BC¹⁰⁺ at a bond length of 3, lowest π state: a lower bound from the local energy, built term by term

An electron moves around two fixed nuclei on the z axis: A, of charge 6, at z = −1.5, and B, of charge 5, at z = 1.5. Its distances are a from A and b from B. E is the lowest level with angular momentum 1 about the z axis. In atomic units, without the constant Coulomb energy between A and B,
  H = −∇²/2 + V, with V = −6/a − 5/b.
A large variational calculation gives E ≈ −6.15434 (computed), and the continuum for this symmetry starts at 0. The task is to prove a lower bound without a basis set.

Use the prolate spheroidal coordinates λ = (a + b)/3 and μ = (a − b)/3, and let p = λ² − μ², so that λ ≥ 1, −1 ≤ μ ≤ 1 and V = 2μ/(3p) − 22λ/(3p). The lowest state is unique and has no nodes beyond those that its symmetry forces, so it is χ times a function of λ and μ, where χ = x + iy. As ∇²χ = 0, ∇²(χf) = χΔf, where Δf = ∇²f + 2∇χ·∇f/χ. Then
  |∇λ|² = 4(λ² − 1)/(9p), |∇μ|² = 4(1 − μ²)/(9p), ∇λ·∇μ = 0, Δλ = 16λ/(9p), Δμ = −16μ/(9p).

The local energy of φ = χ exp(−S) is
  W = Hφ/φ = V + ΔS/2 − |∇S|²/2.
For any state ψ of this form, integration by parts gives ⟨ψ|H − W|ψ⟩ = ∫|∇ψ − ψ∇φ/φ|²/2 ≥ 0, so E ≥ inf W (Barta's inequality). Here S must be finite inside the region. It may have cusps, but no kink across a surface, which would add a delta function to W. W is concave in the coefficients of S, so optimizing them is a convex problem with one constraint for each configuration, and only a few constraints are active. Adding a multiple of f to S changes W at the rate Δf/2 − ∇S·∇f. It can raise the best bound by at most its coefficient times the sum of these rates, weighted by the active constraints' Lagrange multipliers. Limits are for ε → 0⁺. Where W diverges, the constraint is that its leading coefficient is not negative, and the rates are those of that coefficient. The rates use the printed coefficients. Multipliers and optimized values are only computed. The multipliers add up to 1, apart from those where W diverges, and negligible ones are left out. “Proved” means that W ≥ the bound, with its denominators cleared, was verified rigorously for all configurations by Bernstein subdivision. Proved bounds are rounded down, and the gaps and their percentages come from the bounds and E as printed.

Start with S = αλ + βμ, for which
  W = −2α²(λ² − 1)/(9p) − 2β²(1 − μ²)/(9p) + 2(4α − 33)λ/(9p) + 2(3 − 4β)μ/(9p).
With β = 0.75 and α = 8.3, E ≥ −15.4 is proved, which leaves a gap of 9.2 to the computed E.
At the optimum, the active constraints are:
  (1) λ = 1.5, μ = 1 (on the axis, 0.75 from B): W = −2α²/9 + 16α/15 − 32β/45 − 124/15, multiplier 1
  (2) λ = 1, μ = ε − 1 (at A): εW → 4α/9 + 4β/9 − 4, multiplier 3.7
  (3) λ = 1 + ε, μ = 1 (at B): εW → 4α/9 − 4β/9 − 10/3, multiplier 2.1
Constraint (1) lies on μ = 1, where
  W = −2α²/9 + 2(3 − 4β)/(9(λ² − 1)) + 2(4α − 33)λ/(9(λ² − 1)).

Each new term comes from a scan of simple ones, with constants sized from the variational wave function. Every candidate in turn is added, with all the coefficients roughly optimized, and one is picked by how much of the gap it closes, with a penalty for a long Δf. The other candidates shown are sampled afterwards, favouring those that gain, but leaving out any that beat it or nearly tie. Pairs of the candidates shown are tried too, though some may be skipped. A pair is kept only if it looks clearly better than those tried that include the term picked and have no tiny coefficient. The search also tries dropping a term that it added earlier, or changing any constant in it. These tries are reported only when they are adopted.

Round 1. About 45 candidates are tried for a term γf, including these:
  f = 1/(3 − μ), Δf = (8(1 − μ²)/(3 − μ)³ − 16μ/(3 − μ)²)/(9p).
  f = μ³, Δf = 8(μ − 3μ³)/(3p).
  f = 1/λ, Δf = −8(1/λ³ + 1/λ)/(9p).
  f = ln(2 − μ²), Δf = (8(5μ² − 1)/(2 − μ²) + 16(μ⁴ − μ²)/(2 − μ²)²)/(9p).
  f = μ², Δf = 8(1 − 5μ²)/(9p).
With all the coefficients optimized again:
  f | rates at (1), (2), (3) | weighted sum | best γ | bound
  1/(3 − μ) | −0.18, 0.028, −0.11 | −0.31 | −44 | −6.3
  μ³ | −2.13, 1.33, −1.33 | −0.002 | no gain (meaning under about 1% of what is left to gain)
  1/λ | 1.3, −0.44, −0.44 | −1.3 | no gain
  ln(2 − μ²) | 1.4, 0.89, 0.89 | 6.6 | 2.2 | −6.7
  μ² | −1.4, −0.89, −0.89 | −6.6 | −1.9 | −6.5
Keep 1/(3 − μ), so that S = αλ + βμ + γ/(3 − μ).
With γ = −44.4, β = 7.28 and α = 4.75, E ≥ −6.286 is proved, which leaves a gap of 0.13.
At the optimum, the active constraints are:
  (1) λ = 1.232, μ = −0.8 (0.65 from A): multiplier 0.95
  (2) λ = 1.234, μ = 0.83 (0.61 from B): multiplier 0.05

Round 2. About 40 candidates are tried for a term δf, including these:
  f = μ/λ, Δf = −8(μ/λ³ + 3μ/λ)/(9p).
  f = ln(λ² + μ²), Δf = 8(2 + 3λ² + 3μ²)/(9(λ² + μ²)²).
  f = ln(0.2 + μ²), Δf = (8(1 − 5μ²)/(0.2 + μ²) + 16(μ⁴ − μ²)/(0.2 + μ²)²)/(9p).
  f = μ²/(0.5 + μ²), Δf = (8(1 − 5μ²)/(0.5 + μ²) + 8(9μ⁴ − 5μ²)/(0.5 + μ²)² + 32(μ⁴ − μ⁶)/(0.5 + μ²)³)/(9p).
  f = λμ, Δf = 0.
  f = ln(1 + λ² − μ²), Δf = (16(λ² − μ² − λ⁴ + μ⁴)/(1 + λ² − μ²)² − 8(2 − 5λ² − 5μ²)/(1 + λ² − μ²))/(9p).
One more from the sample is left out, because its weighted sum of rates is unreliable.
With all the coefficients optimized again:
  f | rates at (1), (2) | weighted sum | best δ | bound
  μ/λ | −0.076, −0.30 | −0.087 | −0.13 | −6.278
  ln(λ² + μ²) | −0.045, −0.42 | −0.064 | −0.37 | −6.264
  ln(0.2 + μ²) | −0.20, −1.1 | −0.25 | −0.41 | −6.199
  μ²/(0.5 + μ²) | −0.11, −0.39 | −0.12 | −0.70 | −6.202
  λμ | 0.052, −0.66 | 0.016 | no gain
  ln(1 + λ² − μ²) | −0.21, 0.21 | −0.19 | −0.15 | −6.257
Keep ln(0.2 + μ²), so that S = αλ + βμ + γ/(3 − μ) + δ ln(0.2 + μ²).
With δ = −0.41, γ = −33.2, β = 5.77 and α = 4.7, E ≥ −6.202 is proved, which leaves a gap of 0.048.
At the optimum, the active constraints are:
  (1) λ = 1.235, μ = −0.84 (0.59 from A): multiplier 0.797
  (2) λ = 1.234, μ = −0.36 (1.3 from A): multiplier 0.2
  (3) λ = 1.24, μ = 0.9 (0.51 from B): multiplier 0.003

Round 3. About 35 candidates are tried for a term ηf, including these:
  f = λ/(1 + λ), Δf = 8/(9(1 + λ)(λ² − μ²)).
  f = ln(2 + λ − μ), Δf = (16(λ + μ)/(2 + λ − μ) + 4(μ² − λ²)/(2 + λ − μ)²)/(9p).
  f = λμ², Δf = 8(λ − 3λμ²)/(9p).
One more from the sample is left out, because its weighted sum of rates is unreliable.
With all the coefficients optimized again:
  f | rates at (1), (2), (3) | weighted sum | best η | bound
  λ/(1 + λ) | −0.025, −0.014, −0.035 | −0.023 | −1.4 | −6.167
  ln(2 + λ − μ) | −0.069, 0.21, 0.29 | −0.012 | −1.4 | −6.193
  λμ² | −0.275, 1.06, −1.69 | −0.012 | no gain
Keep λ/(1 + λ), so that S = αλ + βμ + γ/(3 − μ) + δ ln(0.2 + μ²) + ηλ/(1 + λ).
With η = −1.44, δ = −0.41, γ = −33.3, β = 5.767 and α = 5.003, E ≥ −6.1671 is proved, which leaves a gap of 0.013.
At the optimum, the active constraints are:
  (1) λ = 1.326, μ = −0.84 (0.73 from A): multiplier 0.665
  (2) λ = 1.32, μ = −0.35 (1.5 from A): multiplier 0.23
  (3) λ = 1, μ = −0.84 (between A and B, 0.24 from A): multiplier 0.1
  (4) λ = 1.32, μ = 0.89 (0.65 from B): multiplier 0.005
Constraint (3) lies on λ = 1, where
  W = 2(4α + η − 33)/(9(1 − μ²)) + 2(3 − 4β)μ/(9(1 − μ²)) − 16δμ²/(9(1 − μ²)(0.2 + μ²)) − 8γμ/(9(1 − μ²)(3 − μ)²) + 4δ/(9(0.2 + μ²)) − 8δμ²/(9(0.2 + μ²)²) + 4γ/(9(3 − μ)³) − 2(β + 2δμ/(0.2 + μ²) + γ/(3 − μ)²)²/9.

Round 4. About 25 candidates are tried for a term ζf, including these:
  f = 1/λ², Δf = −8(3/λ⁴ + 1/λ²)/(9p).
  f = μ³.
  f = μ²/(0.2 + μ²), Δf = (8(1 − 5μ²)/(0.2 + μ²) + 8(9μ⁴ − 5μ²)/(0.2 + μ²)² + 32(μ⁴ − μ⁶)/(0.2 + μ²)³)/(9p).
  f = μ⁴, Δf = 16(3μ² − 7μ⁴)/(9p).
The rates are left out, because not all their weighted sums are reliable.
With all the coefficients optimized again:
  f | best ζ | bound
  1/λ² | −0.020 | −6.1649
  μ³ | −0.035 | −6.1634
  μ²/(0.2 + μ²) | 0.046 | −6.1660
  μ⁴ | 0.013 | −6.1639
Keep μ³, so that S = αλ + βμ + γ/(3 − μ) + δ ln(0.2 + μ²) + ηλ/(1 + λ) + ζμ³.
With ζ = −0.035, η = −1.44, δ = −0.35, γ = −35.14, β = 6.0774 and α = 5.001, E ≥ −6.1639 is proved, which leaves a gap of 0.0096.
At the optimum, the active constraints are:
  (1) λ = 1.32, μ = −0.8 (0.78 from A): multiplier 0.505
  (2) λ = 1.328, μ = −0.47 (1.3 from A): multiplier 0.21
  (3) λ = 1.33, μ = −1 (on the axis, 0.50 from A): multiplier 0.13
  (4) λ = 1, μ = −0.8 (between A and B, 0.30 from A): multiplier 0.11
  (5) λ = 1, μ = −0.47 (between A and B, 0.80 from A): multiplier 0.04
  (6) λ = 1.328, μ = 0.87 (0.69 from B): multiplier 0.005
Constraint (3) lies on μ = −1, where
  W = 8ηλ/(9(1 + λ)(λ² − 1)) − 4η/(9(1 + λ)²) − 8ηλ²/(9(1 + λ)²(λ² − 1)) + 4ηλ/(9(1 + λ)³) + (48β + 3γ − 80δ + 144ζ − 36)/(54(λ² − 1)) + 2(4α − 33)λ/(9(λ² − 1)) − 2(α + η/(1 + λ) − ηλ/(1 + λ)²)²/9.

Round 5. About 19 candidates are tried for a term κf, including these:
  f = ln(λ² + μ²).
  f = μ²/(1 + λ), Δf = −8(6μ² − 1)/(9(1 + λ)(λ² − μ²)).
  f = μ⁶, Δf = 8(5μ⁴ − 9μ⁶)/(3p).
  f = 1/λ².
  f = ln(2 + λ − μ).
With all the coefficients optimized again:
  f | rates at (1), (2), (3), (4), (5), (6) | weighted sum | best κ | bound
  ln(λ² + μ²) | −0.440, −0.0801, −1.42, 2.98, 3.03, −0.837 | 0.021 | no gain
  μ²/(1 + λ) | 0.0997, 0.357, −0.853, −0.244, 0.726, −0.257 | 0.015 | no gain
  μ⁶ | 0.83, 0.25, −6.9, 2.6, 0.49, −0.61 | −0.12 | −0.0014 | −6.1633
  1/λ² | 0.60, 0.45, 0.91, −4.9, −2.3, 0.69 | −0.11 | −0.020 | −6.1617
  ln(2 + λ − μ) | −0.106, 0.0720, −0.410, 0.611, 0.658, −0.000736 | 0.0018 | no gain
Keep 1/λ², so that S = αλ + βμ + γ/(3 − μ) + δ ln(0.2 + μ²) + ηλ/(1 + λ) + ζμ³ + κ/λ².
With κ = −0.02, ζ = −0.035, η = −1.8, δ = −0.345, γ = −34.94, β = 6.0727 and α = 5.052, E ≥ −6.1622 is proved, which leaves a gap of 0.0079.
The search went further, but those steps are left out, as each gained little or was not proved.

In all, S = 5.052λ + 6.0727μ − 34.94/(3 − μ) − 0.345 ln(0.2 + μ²) − 1.8λ/(1 + λ) − 0.035μ³ − 0.02/λ²
gives E ≥ −6.1622. The gap is 0.085% of the first one, and 0.13% of the binding energy. Optimized, all the terms give −6.1617, and leaving out one that was added earlier would give:
  without 1/(3 − μ): −7.00
  without ln(0.2 + μ²): −6.182
  without λ/(1 + λ): −6.1721
  without μ³: −6.1649